13 particles with the inverse-cube repulsion 1/r³ in a periodic 2D cell

13 identical classical particles lie in a periodic cell of area 13, which is a 1 : 3 rectangle. They and their images interact by v(r) = 1/r³. Enclose e₀, the least value of the energy per particle e.

Bounds, including those on the frustration, are rounded outwards (lower ones down, upper ones up). Gaps come from the printed bounds.

The edges are 2.082, 6.245, and the wave exp(2πik·x) with indices (n₁ n₂) has k² = q/39, where q = 9n₁² + n₂². Take Ewald's split v = s + w with s = ∫ exp(−τr²) τ^(1/2) dτ/Γ(3/2) over τ > π, and let a hat denote the Fourier transform. Then e = b + ½ Σ s(r) + ½ Σ m ŵ(k). The first sum is over a particle's partners and images, averaged over particles, and the second over k ≠ 0, with m = |Σ exp(2πik·x)|²/169. The constant is b = [ŵ(0) − w(0)]/2 = 4.1888. Both sums are nonnegative, so e₀ ≥ 4.188.

A Bravais lattice fits if its reciprocal basis has integer indices with determinant ±13. The best found are:
basis | q | first three r (partners) | ½ Σ s | ½ Σ m ŵ | e, at most
(2 −1) (1 6) | 37, 45 | 0.974 (2), 1.074 (2), 1.22 (2) | 0.189 | 0.120 | 4.498
(1 5) (2 −3) | 34, 45 | 0.934 (2), 1.074 (2), 1.368 (2) | 0.228 | 0.140 | 4.557
(1 4) (2 −5) | 25, 61 | 0.801 (2), 1.251 (2), 1.45 (2) | 0.516 | 0.272 | 4.977
(1 3) (2 −7) | 18, 85 | 0.679 (2), 1.359 (2), 1.476 (2) | 1.30 | 0.58 | 6.07
None of 304 numerical descents beats the first.

Following Delsarte and Yudin, move a function g(x) = Σ g_k cos(2πk·x)/13 from the first sum to the second. Both stay nonnegative if g lies below s summed over images and g_k ≥ −ŵ(k), and the bound rises by [g₀ − g(0)]/2. Linear programs find g, and Taylor bounds on boxes prove the inequality. Gaps are relative to the 0.309 between b and the upper bound. Unused waves have g_k = 0, so their ½ Σ m ŵ is dropped, which is listed for the best trial on the same scale. The relaxed (dual) optimum can give an unused wave an impossible m ≤ −0.002, and the first with k² < 5.5 is named.
q up to | waves | lower bound | gap | dropped | violated | seconds
13 | 16 | 4.249 | 81% | 39% | m(0 4) = −0.43 | 0.2
25 | 28 | 4.339 | 51% | 39% | m(1 5) = −0.20 | 0.2
40 | 44 | 4.357 | 46% | 14% | m(2 5) = −0.14 | 0.4
85 | 92 | 4.455 | 14% | under 0.1% | m(3 4) = −0.052 | 0.5
130 | 136 | 4.458 | 13% | under 0.1% | m(0 12) = −0.068 | 0.8
196 | 204 | 4.459 | 13% | under 0.1% | m(3 11) = −0.018 | 0.6
So 4.459 ≤ e₀ ≤ 4.498.

Some waves of the best certificate, with m averaged over those related by symmetry (uncertified; 0 means zero within the solvers' tolerance):
indices | number | q | k | ŵ | ŵ + g_k | m, relaxed | m, trial
(0 1) | 2 | 1 | 0.160 | 7.24 | 7.75 | 0 | 0
(0 2) | 2 | 4 | 0.320 | 3.77 | 4.09 | 0 | 0
(0 3) | 2 | 9 | 0.480 | 1.75 | 1.85 | 0 | 0
(1 2) | 4 | 13 | 0.577 | 1.04 | 1.02 | 0 | 0
(0 4) | 2 | 16 | 0.641 | 0.723 | 0.667 | 0 | 0
(1 3) | 4 | 18 | 0.679 | 0.572 | 0.471 | 0 | 0
(0 5) | 2 | 25 | 0.801 | 0.263 | 0.152 | 0 | 0
(1 4) | 4 | 25 | 0.801 | 0.263 | 0.139 | 0 | 0
(1 5) | 4 | 34 | 0.934 | 0.102 | 0.013 | 0 | 0
(0 6) | 2 | 36 | 0.961 | 0.0836 | 0 | 0.39 | 0
(2 0) | 2 | 36 | 0.961 | 0.0836 | 0.0011 | 0 | 0
(2 1) | 4 | 37 | 0.974 | 0.0756 | 0.00076 | 0 | 0.50
(2 2) | 4 | 40 | 1.013 | 0.0560 | 0.00019 | 0 | 0
(1 6) | 4 | 45 | 1.074 | 0.0342 | 0 | 0.035 | 0.50
(2 3) | 4 | 45 | 1.074 | 0.0342 | 0 | 0.72 | 0
(0 7) | 2 | 49 | 1.121 | 0.0232 | 0 | 0.60 | 0
(2 4) | 4 | 52 | 1.155 | 0.0174 | 0 | 0.28 | 0
(1 7) | 4 | 58 | 1.219 | 0.00983 | 0.014 | 0 | 0.50
(2 5) | 4 | 61 | 1.251 | 0.00742 | 5.9×10⁻⁵ | 0 | 0
(0 8) | 2 | 64 | 1.281 | 0.00560 | 0.030 | 0 | 0
Over all waves, and from unrounded values, the trial's ½ Σ (ŵ + g_k) m is 40% of the gap, with 38% from (1 7), and its pairs' s − g is the rest.

The infinite triangular crystal has e = 4.4464. This cell provably frustrates it, by between 0.012 and 0.052 per particle.